Stability against breakup of charges (+3, +3, −2, −2) of masses (3, 2, 1, 1)

Four point charges move in continuous three-dimensional space, with H = Σ pᵢ²/2mᵢ + Σᵢ<ⱼ qᵢqⱼ/rᵢⱼ and ħ = 1. Particles 1 to 4 have charges +3, +3, −2, −2 and masses 3, 2, 1, 1. E is the bottom of the spectrum, at zero total momentum, with identical particles symmetric in space. Labels such as 13 name groups of particles. Is there a bound state, and by how much?

All bounds are rounded outwards (lower ones down, upper ones up). Percentages come from the printed numbers and, except the first trial function's, are rounded down.

By the HVZ theorem the continuum starts at the lowest breakup into two fragments. A trial energy proves binding only against lower bounds on those. A fragment with no attraction counts as 0, and a pair with attraction −g/r and ν = 1/mᵢ + 1/mⱼ has −g²/(2ν). Triples are bounded below by a verified local energy (Barta) or by their pairs. Upper bounds come from Gaussians or from their own breakups. Rounded outwards:
13, 14: g = 6, ν = 4/3, energy −13.5
23, 24: g = 6, ν = 1.5, energy −12
123, 124: [−13.5295, −13.5000], not shown to be below its pair 13
134: [−17.4941, −17.4515], at least 29% below its pair 13
234: [−15.5754, −15.5336], at least 29% below its pair 23

The breakups, up to symmetry, are:
fragments | their charges | energy
13 + 24 | +1, +1 | −25.5
134 + 2 | −1, +3 | [−17.4941, −17.4515]
234 + 1 | −1, +3 | [−15.5754, −15.5336]
123 + 4 | +4, −2 | [−13.5295, −13.5000]
12 + 34 | +6, −4 | 0
The lowest is 13 + 24.

A first trial function is exp(−Σ aᵢⱼrᵢⱼ²), with a₁₃ = a₁₄ = 3.1, a₂₃ = a₂₄ = 0.96 and the rest zero. Its kinetic energy is (3/2)Σaν ≈ (3/2)(2 × 3.1 × 4/3 + 2 × 0.96 × 1.5) ≈ 16.72. Each ⟨1/r⟩ is √(8/(πΩ)), where Ω is the pair's resistance in a network of conductances aᵢⱼ: Ω₁₂ = 0.6821, Ω₁₃ = Ω₁₄ = 0.2844, Ω₂₃ = Ω₂₄ = 0.6440, Ω₃₄ = 0.4926. The potential energy is 9 × 1.932 − 12 × 2.992 − 12 × 1.989 + 4 × 2.274 ≈ −33.29. The total, about −16.57, is 35% short of −25.5000.

Sums of such Gaussians, symmetrized and with every aᵢⱼ locally optimized as a random search adds terms, under a growing cap on their widths, give in ball arithmetic the upper bounds U. Margins are relative, and rounded down.
Gaussians | U | margin below −25.5000 | seconds
1 | −21.28 | −16.6% | 0.07
3 | −24.38 | −4.40% | 0.2
8 | −25.19 | −1.22% | 0.6
20 | −25.3393 | −0.631% | 1.5
60 | −25.4140 | −0.338% | 3.5
200 | −25.4750 | −0.0981% | 12

The best U stays 0.025 above the fragments' upper bound, with ⟨r₃₄⟩ = 46 in the last trial state. So no binding is found, though these bounds don't exclude it. A separate splitting of H into triples gives E ≥ −27.845, so the binding energy is at most 2.35.